Closing an energy window from both sides: 8 electrons in 7 orbitals of uracil with its O1–C2 bond stretched to 2.35 Å

Uracil (C₄H₄N₂O₂, SMILES O=c1cc[nH]c(=O)[nH]1, with its heavy atoms numbered from the left), with its O1–C2 bond stretched from 1.21 to 2.35 Å. It lies in the xy plane. Bond lengths in Å: C2–N8 1.40. We keep 8 electrons in 7 localized RHF/6-31G orbitals, and freeze the other 50. Filled in the mean field: 1 = σ(C2–N8), 2 = sp(C2), 3 = pz(N8), 4 = p(O1). Empty: 5 = pz(C2), 6 = p′(O1), 7 = σ*(C2–N8).

H = Σ h_pq E_pq + ½ Σ (pq|rs)(E_pq E_rs − δ_qr E_ps), where E_pq = a_p†a_q + b_p†b_q, and a and b annihilate up and down electrons. Our bounds are for this finite model, defined by these rounded integrals, with h_pq = h_qp, (pq|rs) = (qp|rs) = (rs|pq) and all others zero. Repulsion integrals under 6 were replaced by their mean field. All energies are in millihartree.
h11 = −3951, h22 = −3049, h33 = −3036, h44 = −2551, h55 = −2726, h66 = −2635, h77 = −2818, h12 = −141, h14 = 3, h16 = −14, h17 = 62, h24 = 1, h26 = 102, h27 = −127, h35 = 7, h47 = −4, h67 = 65
(11|11) = 776, (11|22) = 403, (11|33) = 545, (11|44) = 183, (11|55) = 476, (11|66) = 221, (11|77) = 685, (22|22) = 609, (22|33) = 291, (22|44) = 303, (22|55) = 481, (22|66) = 364, (22|77) = 464, (33|33) = 560, (33|44) = 159, (33|55) = 368, (33|66) = 181, (33|77) = 492, (44|44) = 787, (44|55) = 205, (44|66) = 680, (44|77) = 197, (55|55) = 534, (55|66) = 251, (55|77) = 515, (66|66) = 730, (66|77) = 243, (77|77) = 678
(12|12) = 16, (13|13) = 57, (15|15) = 19, (17|17) = 163, (23|23) = 6, (25|25) = 57, (26|26) = 77, (27|27) = 36, (35|35) = 63, (37|37) = 23, (46|46) = 37, (56|56) = 7, (57|57) = 35, (67|67) = 6
(11|12) = 13, (11|16) = 19, (11|17) = −68, (11|26) = −76, (11|27) = 48, (11|35) = −31, (11|47) = −6, (11|67) = −15, (22|12) = 19, (22|17) = 91, (22|26) = −94, (22|27) = −7, (22|35) = 65, (33|16) = 14, (33|17) = −107, (33|26) = −44, (33|27) = 32, (33|35) = −89, (33|67) = −13, (44|16) = −20, (44|17) = 18, (44|26) = 121, (44|27) = −6, (44|35) = 16, (44|47) = 17, (55|12) = 15, (55|16) = 6, (55|17) = 70, (55|26) = −94, (55|27) = 8, (55|35) = 53, (66|16) = −21, (66|17) = 31, (66|26) = 114, (66|27) = −6, (66|35) = 24, (66|47) = 13, (77|12) = 13, (77|16) = 15, (77|17) = −8, (77|26) = −93, (77|27) = 30, (77|47) = −6, (77|67) = −7
(12|17) = 15, (12|26) = −7, (12|27) = 19, (12|35) = 7, (12|67) = −7, (13|25) = 17, (13|37) = −22, (13|57) = 30, (15|23) = 6, (15|25) = 16, (15|37) = 15, (15|57) = 18, (16|17) = −7, (16|26) = −6, (17|26) = −26, (17|27) = −9, (17|35) = 78, (17|67) = 9, (23|25) = 17, (23|56) = −6, (23|57) = 6, (24|46) = 11, (25|56) = −19, (25|57) = 20, (26|35) = −17, (27|35) = −7, (27|67) = −14, (56|57) = −6

We want a narrow window on the energy E of the lowest singlet. Is the lower bound or the trial state more at fault? The variational 2-RDM (two-electron reduced density matrix) lower bound, or bootstrap, is a semidefinite program. Its unknowns are the one- and two-body moments (expectation values), and it minimizes ⟨H⟩ under conditions that the true state meets. The moments that it finds, the minimizer, need not be those of any state. They can be taken real, and averaged over spin rotations and the changes of orbitals' signs that leave H unchanged. We start with the sum rules ⟨N⟩ = 8, ⟨E_pq N⟩ = 8⟨E_pq⟩ and ⟨S²⟩ = 0, and with ⟨O†O⟩ ≥ 0 for every O that removes two electrons (the P condition), adds two (Q) or moves one (G). At each step we try further conditions, going on to larger ones, up to a limit, if none gains much. We shortlist them by their results, and from that list keep the cheapest that gains at least nine tenths as much as the best. We then try some larger trial states, and take the smallest that would gain more than that condition did. As if full CI were out of reach, we allow at most 416 coefficients.

For orbital 1, say, α1 = a1†a1, β1 = b1†b1, α1′ = 1 − α1, n1 = E11, m1 = 2 − n1, S1 is its spin, and z1, s1 and d1 project on zero, single and double occupation. A configuration lists the number of electrons in each orbital. The upper bound comes from a cheap configuration-interaction (CI) trial state, here CI in the configurations 2222000, 2220020, 0222002, 1212101, 2022200, 2022020 and 2202200, at −15106.009. Its main configurations, with their weights rounded down, are 2222000 92.2%, 2220020 5.8%, 2022200 0.59%, 1212101 0.45%, 0222002 0.41%, 2022020 0.31%. We start from the minimizer's likeliest configuration, and add others, now and later, in order of their gains in perturbation theory. Numbers are computed in floating point unless they are called proved. Proved bounds are rounded outwards. Unproved energies and gains can be off by 1 in their last digit, as we round them so that they add up. Working uses the printed numbers, an expectation value given without working uses the unrounded moments, and a 0 may be a small number rounded.

Step 1. P, Q and G give −15134.016, which leaves a gap of 28.007. We show a few of the moments, rounded, in units of 10⁻⁴. We mostly pick ones that differ a lot from the trial state's, or that a test below depends on.
moment | meaning | trial state | minimizer
m2 | holes in sp(C2) | 183 | 1511
n5 | electrons in pz(C2) | 198 | 1447
m2m4 | holes in sp(C2) times holes in p(O1) | 0 | 1484
S4·S5 | spin correlation of p(O1) and pz(C2) | 0 | −853
E62 | an electron from sp(C2) to p′(O1) | 0 | 1858
E42² | a pair from sp(C2) to p(O1) | 273 | 815
E62² | a pair from sp(C2) to p′(O1) | −1084 | −3550
Against the trial state, the minimizer changes the terms of H that move no electrons by +59.18. Among the others, it saves most on moving an electron from sp(C2) to p′(O1) (−31.82), then a pair from sp(C2) to p′(O1) (−18.99).
With K = n5 + n6 + n7 electrons excited, ⟨K(K − 1)⟩/⟨K⟩ would be 1 for double excitations alone. It is 1.00 in the trial state and 1.59 in the minimizer, whose excitations come in larger bunches.

Erdahl's T1 condition is ⟨O†O + OO†⟩ ≥ 0 for any sum O of products of three annihilators. The three-body terms cancel. T2 is like T1, but for products of a creator followed by two annihilators. The negative eigenvalues of the whole T1 matrix, over spin orbitals, add up to −4330 in those units, with most weight on products of the orbitals 446 (15%), 255 (8%), 466 (7%) and 225 (6%). Those of T2 add up to −20835, led by 4†25 (9%), 6†25 (6%), 5†46 (4%) and 2†46 (4%).

To find the numbered tests, we scan thousands of simple inequalities at the minimizer, and pick a few that it breaks, favouring short ones with a large estimated gain.

(1) This tests the amplitude for moving a pair from sp(C2) to p(O1) with the T2 operators u = b4†b2a5 and v = a2†a4a5, writing (u,v) for ⟨u†v + vu†⟩.
(u,u) = ⟨β2β4′α5 + β2′β4α5′⟩ = ⟨½ m2 − ¼ m2m4 − ¼ m2n5 + ¼ m4n5 − ⅓ S2·S4 − ⅓ S2·S5 + ⅓ S4·S5⟩ = ½(1511) − ¼(1484) − ¼(1834) + ¼(1234) − ⅓(−164) − ⅓(162) + ⅓(−853) ≈ −49, which is already impossible
(v,v) = ⟨α2′α4α5 + α2α4′α5′⟩ = ⟨½ m4 − ¼ m2m4 + ¼ m2n5 − ¼ m4n5 − ⅓ S2·S4 − ⅓ S2·S5 + ⅓ S4·S5⟩ = ½(2487) − ¼(1484) + ¼(1834) − ¼(1234) − ⅓(−164) − ⅓(162) + ⅓(−853) ≈ 739
(u,v) = ⟨a4†b4†b2a2⟩ = ⟨½ E42²⟩ = ½(815) = 407.5
For O = 2u − v, (O,O) = 4(−49) + 739 − 4(407.5) = −1087, which is impossible. The trial state gives 226.

(2) An orbital that is empty or doubly occupied acts as a spin ½ (Anderson's pseudospin), which adding a pair flips. W = ¼[(n2 − 1)(n4 − 1) + (E24² + E42²)] is a product of the pseudospins of sp(C2) and p(O1). It is ¼ or −¾ if neither is singly occupied, and otherwise 0. So W ≤ ¼(1 − s4).
⟨¼(1 − s4) − W⟩ = ⟨¼ m2 + ½ z4 − ¼ m2m4 − ½ E42²⟩ = ¼(1511) + ½(513) − ¼(1484) − ½(815) ≈ −144, which is impossible. The trial state gives 201.

T2′ extends T2 by letting each of its two squares add its own single annihilators, on any of the same orbitals, to O. Three sets in braces give the orbitals for each of O's three factors. We can ask that a few orbitals have a positive reduced density matrix, with only the electron numbers and spins that the other orbitals can complete. Its higher moments are new unknowns, shared with any other condition on those orbitals.
A condition's cost is its number of Lagrange multipliers: one for an equation or inequality, and r(r + 1)/2 for each spin block with r rows, which makes 3724 for P, Q and G. Its least eigenvalue is that of its matrix at the current minimizer, in the moments' units, with a row for each distinct product of operators. Its gain is the rise in the bound when we add it and solve again. A density matrix has a row for each allowed state. Higher moments are chosen to make the least eigenvalue as large as possible, even where kept conditions share them.
To search for good orbitals for a type of condition, we estimate the gains of many choices, solve with up to three of the most promising, and list the best. Other candidates may just take the orbitals of a numbered test. In all we solve with 10 conditions, and list 6.
condition | cost | least eigenvalue | gain
density matrix of {2,4} | 15 | −72 | 0.696
T2 on {2,4}†{5}{2,4} | 46 | −252 | 1.287
density matrix of {2,4,6} | 105 | −32 | 10.384
(1) for every choice of orbitals | 210 | – | 0.953
T2′ on {2,4}†{5}{2,4,6} | 231 | −352 | 1.773
T1 on {2,6}{2,4,6}{1,4,6,7} | 328 | −368 | 4.330
We keep the density matrix of {2,4,6}, and the gap falls to 17.623.

We can also lower the upper bound. The trial state has 8 coefficients, one for each spin-adapted configuration, and we try some with more.
trial state | coefficients | fall in energy
CI with no singly occupied orbital (DOCI) | 35 | −5.793
CI with a fixed number of electrons in each group of orbitals (2 in {1,7}, 2 in {2,5}, 2 in {3}, 2 in {4,6}) | 37 | −13.785
multireference CISD (up to two electrons moved from 2222000 or 2220020) | 148 | 7.653
CI with at most two singly occupied orbitals | 245 | −3.869
The condition gained more, so the trial state stays.

Step 2.
moment | meaning | trial state | minimizer
d7 | σ*(C2–N8) doubly occupied | 41 | 81
m4 | holes in p(O1) | 1168 | 1736
n6 | electrons in p′(O1) | 1232 | 1945
S3·S7 | spin correlation of pz(N8) and σ*(C2–N8) | 8 | 28
E62 | an electron from sp(C2) to p′(O1) | 0 | 881
⟨K(K − 1)⟩/⟨K⟩ is 1.52, against 1.00 in the trial state.

The negative eigenvalues of T1 add up to −2358, led by 257 (8%), 127 (8%), 157 (5%) and 256 (5%). Those of T2 add up to −12856, led by 4†17 (3%), 4†25 (3%), 6†27 (2%) and 6†25 (2%).

(3) The spin of pz(N8) can couple to σ*(C2–N8) only while that holds one electron, and S3·S7 is −¾ in a singlet and ¼ in a triplet. So S3·S7 ≤ ¼ s7.
⟨¼ s7 − S3·S7⟩ = ¼(58) − 28 = −13.5, which is impossible. The trial state gives 2.9.

(4) W = S1·S7 − S3·S7 vanishes unless σ*(C2–N8) has an unpaired electron. If only orbital 1 has one too, W ≥ −¾, and if only 3 has, W ≥ −¼. If both have, W is 0 in the quartet and ±½√3 in the doublets. So, rounding down, W ≥ −⅞ s7.
⟨⅞ s7 + S1·S7 − S3·S7⟩ = ⅞(58) + (−49) − 28 = −26.25, which is impossible. The trial state gives 0.4.

Braces limit O to some orbitals. Doublet or quartet limits O to that spin.
We solve with 34 conditions, and list 9. From a long list like this one we also drop some at random, but never the best of all.
condition | cost | least eigenvalue | gain
density matrix of {3,7} | 15 | −6.7 | 0.108
(3) for every choice of orbitals | 42 | – | 0.197
density matrix of {1,3,7} | 105 | −1.7 | 0.277
quartet T2 on {1,2,6,7} | 300 | −58 | 1.485
T1 on {2,6}{2,4,6}{1,4,6,7} | 328 | −63 | 1.007
T1 on {1,5,7}{2,5,7}{1,2,3,6,7} | 1312 | −59 | 3.303
T1 on {1,2,3,5,6,7} | 2695 | −72 | 4.457
quartet T2 on {1,2,4,5,6,7} | 4095 | −79 | 3.659
quartet T2 on {1,2,3,4,6,7} | 4095 | −79 | 3.538
We keep T1 on {1,2,3,5,6,7}, and the gap falls to 13.166.

trial state | coefficients | fall in energy
the same CI with 1122011 and 2112110 added | 12 | 1.813
the same CI with 1122011, 2112110, 2212100 and 0220022 added | 14 | 3.535
CISD (up to two electrons moved from 2222000) | 91 | 5.310
CISDT (up to three electrons moved from 2222000) | 255 | 6.563
We move to CISD (up to two electrons moved from 2222000), at −15111.319, and the gap falls to 7.856.

Step 3.
moment | meaning | trial state | minimizer
m4 | holes in p(O1) | 1050 | 1700
n6 | electrons in p′(O1) | 1179 | 1844
m4n6 | holes in p(O1) times electrons in p′(O1) | 2099 | 3273
E62 | an electron from sp(C2) to p′(O1) | 601 | 843
E64² | a pair from p(O1) to p′(O1) | −4392 | −5339
Against the trial state, the minimizer changes the terms of H that move no electrons by +18.64. Among the others, it saves most on moving an electron from sp(C2) to p′(O1) (−4.51), then a pair from p(O1) to p′(O1) (−3.51), then a pair from σ(C2–N8) to σ*(C2–N8) (−3.00).
⟨K(K − 1)⟩/⟨K⟩ is 1.41, against 0.97 in the trial state.

The negative eigenvalues of T1 add up to −861, led by 446 (10%), 467 (5%), 127 (5%) and 257 (5%). Those of T2 add up to −4842, led by 4†17 (3%), 4†25 (3%), 6†17 (2%) and 6†46 (2%).

Three-positivity is ⟨O†O⟩ ≥ 0 for every O with terms of degree one and three, with the three-body moments as new unknowns.
We solve with 16 conditions, and list 9.
condition | cost | least eigenvalue | gain
density matrix of {1,2,4,6} | 902 | −0.91 | 0.915
quartet T2 on {1,2,4,5,6,7} | 4095 | −43 | 0.914
quartet T2 on {1,2,3,6,7}†{1,3,4,5,6,7}{2,3,4,5,6,7} | 5565 | −28 | 0.794
three-positivity on {1,2,4,6} | 5732 | −25 | 0.727
all of T1 | 6958 | −72 | 1.367
T2′ on {1,2,4,6,7}†{2,4,6,7}{1,2,4,6,7} | 9790 | −92 | 1.542
T2′ on {1,2,4,6,7} | 10455 | −92 | 1.561
T2′ on {1,2,4,5,6,7}†{2,4,5,6,7}{1,2,4,5,6,7} | 28848 | −117 | 2.140
T2′ on {1,2,4,5,6,7} | 30201 | −117 | 2.164
We keep T2′ on {1,2,4,5,6,7}†{2,4,5,6,7}{1,2,4,5,6,7}, and the gap falls to 5.716.

trial state | coefficients | fall in energy
the same CI with 0220022, 1210121 and 1202201 added | 95 | 1.722
the same CI with 0220022, 1210121, 1202201, 2020220, 2200220, 2012120, 0202202 and 0212102 added | 100 | 2.585
multireference CISD (up to two electrons moved from 2222000 or 2220020) | 148 | 2.343
CISDT (up to three electrons moved from 2222000) | 255 | 1.253
We move to the same CI with 0220022, 1210121, 1202201, 2020220, 2200220, 2012120, 0202202 and 0212102 added, at −15113.904, and the gap falls to 3.131.

Step 4.
moment | meaning | trial state | minimizer
m4 | holes in p(O1) | 1496 | 1669
n5 | electrons in pz(C2) | 264 | 364
n6 | electrons in p′(O1) | 1623 | 1822
E62 | an electron from sp(C2) to p′(O1) | 548 | 726
E62E53 | electrons from sp(C2) to p′(O1) and from pz(N8) to pz(C2) | 660 | 1120

The negative eigenvalues of T1 add up to −36, led by 246 (30%), 256 (10%), 357 (9%) and 355 (7%). Those of T2 add up to −365, led by 2†25 (7%), 3†35 (5%), 2†23 (4%) and 5†37 (4%).

We solve with 6 conditions, and list 5.
condition | cost | least eigenvalue | gain
density matrix of {1,3,5,7} | 902 | −0.12 | 0.187
all of T1 | 6958 | −4.3 | 0.113
quartet T2 | 10878 | −8.7 | 0.174
three-positivity on {1,2,3,5,7} | 21330 | −5.9 | 0.444
T2′ on {1,2,4,5,6,7} | 30201 | −0.50 | 0.024
The last addition has cut the gain of all of T1 from 1.367 to 0.113. We keep three-positivity on {1,2,3,5,7}, and the gap falls to 2.687.

trial state | coefficients | fall in energy
the same CI with 2120210, 1012121 and 1112111 added | 108 | 0.468
the same CI with 2120210, 1012121, 1112111, 2102210, 0022202, 0022022, 0112112 and 1022021 added | 114 | 0.853
multireference CISD (up to two electrons moved from 2222000, 2220020 or 1212101) | 301 | 0.665
We move to the same CI with 2120210, 1012121 and 1112111 added, at −15114.372, and the gap falls to 2.219.

We stop here, as the conditions' gains have become small next to their total so far.

These four additions cost 52978. Leaving out each addition in turn would lose 0.109, 0.152, 1.637 and 0.444. For comparison, with the last trial state, P, Q and G would leave 6.863 with all of T1 at a cost of 6958, or 1.705 with all of T2′ at a cost of 74781.

For the conditions that we kept, the Lagrange multipliers write H as a constant plus terms with nonnegative expectation values (a sum-of-squares certificate, too long to print). Rounding them and the trial state, checking in exact arithmetic and rounding the result outwards proves −15116.592 ≤ E ≤ −15114.372.
Evaluating the certificate in the trial state shows where the remaining gap is, rounded so as to add up: 0.109 in P, 0.167 in Q, 0.727 in G, 0.071 in the density matrix of {2,4,6}, 0.138 in T1 on {1,2,3,5,6,7}, 0.667 in T2′ on {1,2,4,5,6,7}†{2,4,5,6,7}{1,2,4,5,6,7} and 0.340 in three-positivity on {1,2,3,5,7}. Full CI, which is affordable here, gives −15115.340, so 0.968 of the gap is the trial state's own error.